Lowest level of a polyomino of 19 squares with free and attractive walls

· A B C D E ·
F G H I J K L
M N O P Q · ·
R · S · · · ·

In the union of these 19 unit squares, a particle has the energy ∫|∇ψ|² + ∮αψ², so that ∂ψ/∂n + αψ = 0 on the boundary. Here α = −0.5 along the bottom of KL; and α = 0 (free, or Neumann) on every other wall. Bound the lowest eigenvalue λ, in the continuum. How does λ respond to a change of one wall?

Bounds are rounded outwards (lower ones down, upper ones up). Gaps come from the printed bounds.

A constant ψ gives λ ≤ (−0.5×2)/19 = −1/19. Along a straight run of squares, the energy per unit probability is at least the lowest level of an interval with the same length and end coefficients.

direction | runs | length | α at the ends | level ≥
along x | ABCDE, MNOPQ | 5 | 0, 0 | 0
along x | FGHIJKL | 7 | 0, 0 | 0
along x | R, S | 1 | 0, 0 | 0
along y | AGN, CIP, DJQ, FMR | 3 | 0, 0 | 0
along y | BHOS | 4 | 0, 0 | 0
along y | EK | 2 | −0.5, 0 | −0.360
along y | L | 1 | −0.5, 0 | −0.596

No square's two runs are cheaper than L's, so slicing gives λ ≥ −0.596.

From above, try a piecewise bilinear ψ with these corner values:

 ·  2  2  3  5  7  8  ·
 2  2  2  3  5  8 11 15
 2  2  2  3  5  8 17 19
 1  2  2  3  5  5  ·  ·
 1  1  2  2  ·  ·  ·  ·

Summed over A to S, ∫|∇ψ|² = (0 + 6 + 24 + 40 + 52 + 0 + 0 + 6 + 24 + 54 + 306 + 208 + 4 + 0 + 6 + 24 + 36 + 4 + 4)/6 = 133 and ∫ψ² = (144 + 228 + 588 + 1426 + 2626 + 144 + 144 + 228 + 588 + 1548 + 4500 + 8752 + 112 + 144 + 228 + 588 + 1206 + 58 + 184)/36 = 651. The integral of ψ² is 1462/3 where α = −0.5. So λ ≤ −332/1953 ≤ −0.1699.

Hersch's method gives each shared edge its own number p, and adds p∫ψ² over that edge to the energy on one side and −p∫ψ² on the other, which changes nothing in total. Each square then separates into intervals with these Robin coefficients at their ends (α at walls), and λ is at least the lowest square's level. The table gives each interval's two coefficients and its ground state, with rounded constants and coordinates measured within the square, and adds up the exact levels, each rounded down.

square | x ends: ground state | y ends: ground state | level ≥
A | (0, −0.32): cosh(0.598x) | (0.14, 0): cos(0.366(1−y)) | −0.358 + 0.133 = −0.225
B | (0.32, −0.44): cosh(0.521x + 0.72) | (0.05, 0): cos(0.222(1−y)) | −0.272 + 0.049 = −0.223
C | (0.44, −0.5): cosh(0.534x + 1.2) | (0.07, 0): cos(0.262(1−y)) | −0.286 + 0.068 = −0.218
D | (0.5, −0.36): sinh(0.196x + 0.41) | (−0.17, 0): cosh(0.424(1−y)) | −0.039 − 0.181 = −0.220
E | (0.36, 0): cos(0.566(1−x)) | (−0.46, 0): cosh(0.735(1−y)) | 0.320 − 0.540 = −0.220
F | (0, −0.28): cosh(0.555x) | (0.09, 0): cos(0.296(1−y)) | −0.309 + 0.087 = −0.222
G | (0.28, −0.35): cosh(0.415x + 0.82) | (0.1, −0.14): cosh(0.234y + 0.46) | −0.172 − 0.055 = −0.227
H | (0.35, −0.43): cosh(0.487x + 0.91) | (0.07, −0.05): cos(0.128y − 0.50) | −0.237 + 0.016 = −0.221
I | (0.43, −0.46): cosh(0.480x + 1.5) | (0.09, −0.07): cos(0.117y − 0.66) | −0.231 + 0.013 = −0.218
J | (0.46, −0.82): cosh(0.912x + 0.56) | (0.5, 0.17): cos(0.783y − 0.57) | −0.832 + 0.612 = −0.220
K | (0.82, −0.42): sin(0.221x + 0.26) | (−0.5, 0.46): cosh(0.523(1−y) + 1.4) | 0.049 − 0.274 = −0.225
L | (0.42, 0): cos(0.606(1−x)) | (−0.5, 0): cosh(0.772(1−y)) | 0.367 − 0.596 = −0.229
M | (0, −0.29): cosh(0.566x) | (0.21, −0.09): cos(0.312y − 0.59) | −0.321 + 0.097 = −0.224
N | (0.29, −0.32): cosh(0.352x + 1.2) | (0, −0.1): cosh(0.322y) | −0.125 − 0.104 = −0.229
O | (0.32, −0.49): cosh(0.588x + 0.61) | (0.21, −0.07): cos(0.346y − 0.55) | −0.346 + 0.119 = −0.227
P | (0.49, −0.42): sinh(0.364x + 0.96) | (0, −0.09): cosh(0.305y) | −0.133 − 0.093 = −0.226
Q | (0.42, 0): cos(0.606(1−x)) | (0, −0.5): cosh(0.772y) | 0.367 − 0.596 = −0.229
R | (0, 0): 1 | (0, −0.21): cosh(0.475y) | −0.226
S | (0, 0): 1 | (0, −0.21): cosh(0.475y) | −0.226

Hence λ ≥ −0.229, set by L, N and Q. Subdividing tightens this. Each row below uses the optimal p on its grid for the lower bound, and Rayleigh–Ritz with piecewise biquadratic functions for the upper one. Graded parts grow as 1:3:5:… from both ends.

parts per side | numbers p | functions | lower | upper | gap/(−upper) | time
1 | 26 | 101 | −0.225 | −0.204 | 10% | 9 ms
2 equal | 128 | 353 | −0.2156 | −0.2069 | 4.2% | 20 ms
4 graded | 560 | 1313 | −0.2108 | −0.2082 | 1.2% | 50 ms
8 graded | 2336 | 5057 | −0.20918 | −0.20854 | 0.31% | 0.2 s
16 graded | 9536 | 19841 | −0.20875 | −0.20858 | 0.082% | 0.9 s

With a single wall changed, the same two methods give these enclosures of λ, for six of the 16 walls.

wall | α | lower | upper
right of Q | 0 → ∞ | −0.1193 | −0.1103
top of F | 0 → ∞ | −0.2055 | −0.2049
bottom of R | 0 → ∞ | −0.2079 | −0.2075
right of S | 0 → ∞ | −0.2018 | −0.2010
left of S | 0 → ∞ | −0.2036 | −0.2031
right of L | 0 → ∞ | 0.003352 | 0.003377